At which order in the interaction does each density-matrix bound fail? BeSiH₂, (4e, 6o)

The model geometry is Cs, with these bond lengths in Å: Be–Si 1.99; each Si–H 1.66. Angles: H1–Si–H2 75°, H1–Si–Be 50°. H is the Coulomb Hamiltonian of 4 electrons in the 6 active orbitals of a ¹A′ CASSCF/cc-pVDZ solution, with 8 inner orbitals (6 a′, 2 a″) kept full. The orbitals listed are the canonical Hartree–Fock orbitals of this H. This finite model is defined by its integrals in double precision, and its lower bounds say nothing about the continuum.

Orbitals (Cs labels; main atomic weights; outer means beyond the valence shells):
1 (a′): on Si; Si 3s 66%, Si 3p 26%
2 (a′): σ(Be–Si); Si 3p 54%, Be 2s 34%
3 (a′): mixed; Be 2s 39%, Si 3p 36%
4 (a″): σ*(Si–H); Si 3p 65%, H 1s 17%, non-valence 14%
5 (a′): mixed; Si 3p 39%, Be 2p 21%, non-valence 27%
6 (a′): outer Si d

The determinant Φ with occupations |220000⟩ lies at −304.5956 hartree. E is H's lowest singlet eigenvalue, in millihartree (mEh) from there, and −E will be called the correlation energy. Now let F be Φ's Fock operator and H(λ) = F + λ(H − F), with integrals again in double precision. E(λ) is its lowest singlet eigenvalue minus ⟨Φ|H(λ)|Φ⟩. How do the lower bounds on E(λ)/λ² depend on λ?

Energy bounds are rounded outwards (lower ones down, upper ones up). The gaps and percentages that follow come from the printed numbers, and are rounded up where marked ≤.

⟨H⟩ is linear in the one- and two-electron density matrices (the moments), so its minimum under conditions that every state obeys is a lower bound, here certified in interval arithmetic. The minimizing moments are called the optimum. With annihilators a, occupations n = a†a and their total N, ⟨B†B⟩ ≥ 0 for any linear combination B of monomials aa (D), a†a† (Q) or a†a (G). For aaa (T1) or a†aa (T2), the three-electron terms cancel in ⟨B†B + BB†⟩ ≥ 0. The moments are spin-invariant, and obey the sum rules ⟨X(N − 4)⟩ = ⟨XS_z⟩ = 0 for X = 1 or a†a.

The orbital energies are −398, −270, 35, 227, 259, 467 mEh. As λ → 0, E/λ² tends to the MP2 energy. In it, moving electrons i,j → a,b gives −c(x² + y² − xy)/Δ, with the repulsion integrals x = (i,a|j,b) and y = (i,b|j,a), the rise Δ in orbital energies, and c = 1, 2 or 4 orderings of the indices. The largest terms are:
2,2 → 3,3: (2,3|2,3) = 82, so −82²/610 = −11.0
1,1 → 4,4: (1,4|1,4) = 85, so −85²/1250 = −5.8
1,1 → 5,5: (1,5|1,5) = 77, so −77²/1314 = −4.5
1,2 → 5,6: (1,5|2,6) = 30 and (1,6|2,5) = −8, so −4×(30² + 8² + 30×8)/1394 = −3.5
1,2 → 3,5: (1,3|2,5) = −18 and (1,5|2,3) = 11, so −4×(18² + 11² + 18×11)/962 = −2.7
1,1 → 6,6: (1,6|1,6) = 53, so −53²/1730 = −1.6
1,1 → 3,6: (1,3|1,6) = 30, so −2×30²/1298 = −1.4
From unrounded integrals, all terms add up to −34.89 (uncertified).

Bounds on E/λ², from above by the numerically exact full-CI state Ψ, with each gap as a share of that correlation energy. Pauli caps each spin orbital at one electron, and – was not solved.
λ | weight of Φ | upper | D+Pauli | DQ | DG | DQG | DQG+T1 | DQG+T1+T2
1/32 | 0.99996 | −35.328 | −5080 (14280%) | −78.3 (122%) | −37.132 (5.1%) | −36.643 (3.7%) | −35.831 (1.4%) | –
1/16 | 0.99985 | −35.778 | −2610 (7195%) | −79.1 (121%) | −37.619 (5.1%) | −37.099 (3.7%) | −36.281 (1.4%) | –
1/8 | 0.9993 | −36.7180 | −1377 (3650%) | −80.8 (120%) | −38.650 (5.3%) | −38.059 (3.7%) | −37.228 (1.4%) | −36.7182 (≤ 0.00055%)
1/4 | 0.9970 | −38.7872 | −765 (1872%) | −84.4 (118%) | −40.96 (5.6%) | −40.204 (3.7%) | −39.340 (1.4%) | −38.7876 (0.0010%)
1/2 | 0.9840 | −43.9193 | −468 (966%) | −93.5 (113%) | −46.83 (6.6%) | −45.689 (4.0%) | −44.712 (1.8%) | −43.9239 (0.010%)
1 | 0.850 | −61.9775 | −339 (447%) | −130.1 (110%) | −67.57 (9.0%) | −65.89 (6.3%) | −64.30 (3.7%) | −62.0783 (0.16%)
2 | 0.104 | −129.431 | −300.8 (132%) | −233.7 (81%) | −139.03 (7.4%) | −138.99 (7.4%) | −137.40 (6.2%) | −131.293 (1.4%)
−1/2 | 0.9936 | −29.2857 | −420 (1334%) | −68.6 (134%) | −31.086 (6.1%) | −30.708 (4.9%) | −29.900 (2.1%) | −29.2867 (0.0034%)
−1 | 0.981 | −25.3853 | −254 (901%) | −62.3 (145%) | −27.42 (8.0%) | −27.004 (6.4%) | −26.155 (3.0%) | −25.3919 (0.026%)
seconds at λ = 1 | – | – | 0.03 | 0.04 | 0.06 | 0.07 | 0.1 | 0.7

If a gap in E goes as λᵖ, then doubling λ multiplies the gap in E/λ² by 2ᵖ⁻².
conditions | λ | p
D+Pauli | 1/32 to 1/16 | 2 + log₂(2574.222/5044.672) = 1.0
DQ | 1/32 to 1/16 | 2 + log₂(43.322/42.972) = 2.0
DG | 1/32 to 1/16 | 2 + log₂(1.841/1.804) = 2.0
DQG | 1/32 to 1/16 | 2 + log₂(1.321/1.315) = 2.0
DQG+T1 | 1/32 to 1/16 | 2 + log₂(0.503/0.503) = 2.0
DQG+T1+T2 | 1/2 to 1 | 2 + log₂(0.1008/0.0046) = 6.5
To judge by these couplings: D+Pauli fails already at first order; DQ, DG, DQG and DQG+T1 get the second-order (MP2) term wrong; DQG+T1+T2 has an error that falls much faster than λ².

An eigenvalue is the least value of a condition's mean square over B with coefficients of norm 1. These are uncertified, like the moments below (– if above −10⁻⁵).
λ | 1/8 | 1/4 | 1/2 | 1 | 2 | −1/2 | −1
G at the DQ optimum | −0.0027 | −0.012 | −0.056 | −0.37 | −0.80 | −0.028 | −0.082
T1 at the DQG optimum | −0.00004 | −0.00017 | −0.00087 | −0.0064 | −0.060 | −0.00046 | −0.0016
T2 at the DQG optimum | −0.00008 | −0.00040 | −0.0022 | −0.015 | −0.13 | −0.00086 | −0.0028

At λ = 1/4, the DQ optimum violates G, for example on orbitals 1 [on Si] and 2 [σ(Be–Si)]. Take B₁ = a†₂↓a₁↓ and B₂ = a†₁↑a₂↑.
rounded mean of | Ψ | DQ
B₁†B₁ = n₁↓(1−n₂↓) = n₁↓ − n₁↓n₂↓ | 0.0018 | 0.0007
B₂†B₂ = (1−n₁↑)n₂↑ = n₂↑ − n₁↑n₂↑ | 0.0009 | 0.0001
B₁†B₂ = a†₁↓a₂↓a†₁↑a₂↑ = a†₁↑a†₁↓a₂↓a₂↑ | 0.0005 | 0.0025
In the last column the cross term's size exceeds the Cauchy–Schwarz limit √(0.0007×0.0001) = 0.0003. For B = B₁ − B₂, ⟨B†B⟩ = 0.0007 + 0.0001 − 2×0.0025 = −0.0042, against 0.0017 in Ψ.

At λ = 1/4, the DQG optimum violates T1, for example on orbitals 1 [on Si], 2 [σ(Be–Si)] and 3, 5 [mixed]. Take B₁ = a₃↑a₁↓a₁↑, B₂ = a₅↑a₂↓a₂↑ and B₃ = a₃↑a₂↓a₂↑, with {B₁†, B₂} = 0 (braces are anticommutators).
rounded mean of | Ψ | DQG
{B₁†, B₁} = n₁↑n₁↓n₃↑ + (1−n₁↑)(1−n₁↓)(1−n₃↑) = 1 − n₁↑ − n₁↓ − n₃↑ + n₁↑n₁↓ + n₁↑n₃↑ + n₁↓n₃↑ | 0.002284 | 0.001929
{B₂†, B₂} = n₂↑n₂↓n₅↑ + (1−n₂↑)(1−n₂↓)(1−n₅↑) | 0.001856 | 0.001920
{B₃†, B₃} = n₂↑n₂↓n₃↑ + (1−n₂↑)(1−n₂↓)(1−n₃↑) | 0.000242 | 0.000184
{B₁†, B₃} = [n₃↑ + (1−n₃↑)]a†₁↑a†₁↓a₂↓a₂↑ = a†₁↑a†₁↓a₂↓a₂↑ | 0.000534 | 0.000575
{B₂†, B₃} = [n₂↑n₂↓ − (1−n₂↑)(1−n₂↓)]a†₅↑a₃↑ = −(1 − n₂↑ − n₂↓)a†₅↑a₃↑ | −0.000205 | −0.000304
For B = 2B₁ − B₂ − 6B₃, the last column gives ⟨B†B + BB†⟩ = 4×0.001929 + 0.001920 + 36×0.000184 − 24×0.000575 − 12×0.000304 = −0.001188, against 0.004428 in Ψ.

At λ = 1/4, the DQG optimum violates T2, for example on orbitals 2 [σ(Be–Si)], 3 [mixed] and 4 [σ*(Si–H)]. Take B₁ = a†₂↓a₄↑a₃↑, B₂ = a†₃↓a₄↑a₂↑ and B₃ = a†₄↓a₃↑a₂↑.
rounded mean of | Ψ | DQG
{B₁†, B₁} = (1−n₂↓)n₃↑n₄↑ + n₂↓(1−n₃↑)(1−n₄↑) = n₂↓ − n₂↓n₃↑ − n₂↓n₄↑ + n₃↑n₄↑ | 0.99752 | 0.99789
{B₂†, B₂} = n₂↑(1−n₃↓)n₄↑ + (1−n₂↑)n₃↓(1−n₄↑) | 0.00197 | 0.00162
{B₃†, B₃} = n₂↑n₃↑(1−n₄↓) + (1−n₂↑)(1−n₃↑)n₄↓ | 0.00016 | 0.00012
{B₁†, B₂} = −[n₄↑ + (1−n₄↑)]a†₃↑a†₃↓a₂↓a₂↑ = −a†₃↑a†₃↓a₂↓a₂↑ | 0.03917 | 0.03993
{B₁†, B₃} = [n₃↑ + (1−n₃↑)]a†₄↑a†₄↓a₂↓a₂↑ = a†₄↑a†₄↓a₂↓a₂↑ | −0.00221 | −0.00197
{B₂†, B₃} = −[n₂↑ + (1−n₂↑)]a†₄↑a†₄↓a₃↓a₃↑ = −a†₄↑a†₄↓a₃↓a₃↑ | −0.00025 | −0.00026
For B = B₁ − 22B₂ − 17B₃, the last column gives ⟨B†B + BB†⟩ = 0.99789 + 484×0.00162 + 289×0.00012 − 44×0.03993 + 34×0.00197 − 748×0.00026 = −0.06777, against 0.16190 in Ψ.

At λ = 2, the DQ optimum violates G, for example on orbitals 1 [on Si], 2 [σ(Be–Si)] and 3, 5 [mixed]. Take B₁ = a†₂↑a₁↓, B₂ = a†₁↑a₂↓ and B₃ = a†₃↑a₅↓.
rounded mean of | Ψ | DQ
B₁†B₁ = n₁↓(1−n₂↑) = n₁↓ − n₁↓n₂↑ | 0.491 | 0.323
B₂†B₂ = (1−n₁↑)n₂↓ = n₂↓ − n₁↑n₂↓ | 0.081 | 0.206
B₃†B₃ = (1−n₃↑)n₅↓ = n₅↓ − n₃↑n₅↓ | 0.024 | 0.032
B₁†B₂ = a†₁↓a₂↑a†₁↑a₂↓ = −a†₁↑a†₁↓a₂↓a₂↑ | 0.006 | 0.235
B₁†B₃ = a†₁↓a₂↑a†₃↑a₅↓ = a†₁↓a†₃↑a₅↓a₂↑ | −0.032 | 0.156
B₂†B₃ = a†₂↓a₁↑a†₃↑a₅↓ = a†₂↓a†₃↑a₅↓a₁↑ | −0.001 | −0.091
For B = B₁ − B₂ − B₃, the last column gives ⟨B†B⟩ = 0.323 + 0.206 + 0.032 − 2×0.235 − 2×0.156 − 2×0.091 = −0.403, against 0.646 in Ψ.

At λ = −1, the DG optimum violates Q, for example on orbitals 1 [on Si], 3 [mixed], 4 [σ*(Si–H)] and 5 [mixed]. Take B₁ = a†₄↑a†₄↓, B₂ = a†₅↑a†₅↓, B₃ = a†₃↑a†₃↓ and B₄ = a†₁↑a†₁↓.
rounded mean of | Ψ | DG
B₁†B₁ = (1−n₄↑)(1−n₄↓) = 1 − n₄↑ − n₄↓ + n₄↑n₄↓ | 0.99757 | 0.99711
B₂†B₂ = (1−n₅↑)(1−n₅↓) = 1 − n₅↑ − n₅↓ + n₅↑n₅↓ | 0.99328 | 0.99231
B₃†B₃ = (1−n₃↑)(1−n₃↓) = 1 − n₃↑ − n₃↓ + n₃↑n₃↓ | 0.98904 | 0.98838
B₄†B₄ = (1−n₁↑)(1−n₁↓) = 1 − n₁↑ − n₁↓ + n₁↑n₁↓ | 0.00602 | 0.00566
B₁†B₂ = a₄↓a₄↑a†₅↑a†₅↓ = a†₅↑a†₅↓a₄↓a₄↑ | 0.00237 | 0.00279
B₁†B₃ = a₄↓a₄↑a†₃↑a†₃↓ = a†₃↑a†₃↓a₄↓a₄↑ | 0.00221 | 0.00232
B₁†B₄ = a₄↓a₄↑a†₁↑a†₁↓ = a†₁↑a†₁↓a₄↓a₄↑ | 0.04688 | 0.05107
B₂†B₃ = a₅↓a₅↑a†₃↑a†₃↓ = a†₃↑a†₃↓a₅↓a₅↑ | 0.00370 | 0.00434
B₂†B₄ = a₅↓a₅↑a†₁↑a†₁↓ = a†₁↑a†₁↓a₅↓a₅↑ | 0.04413 | 0.04929
B₃†B₄ = a₃↓a₃↑a†₁↑a†₁↓ = a†₁↑a†₁↓a₃↓a₃↑ | 0.02743 | 0.02974
For B = 2B₁ + 2B₂ + B₃ − 35B₄, the last column gives ⟨B†B⟩ = 4×0.99711 + 4×0.99231 + 0.98838 + 1225×0.00566 + 8×0.00279 + 4×0.00232 − 140×0.05107 + 4×0.00434 − 140×0.04929 − 70×0.02974 = −0.20368, against 1.70804 in Ψ.

The DQ gap is 12 times the DG gap with repulsion (λ = 1), and 18 times it with attraction (λ = −1).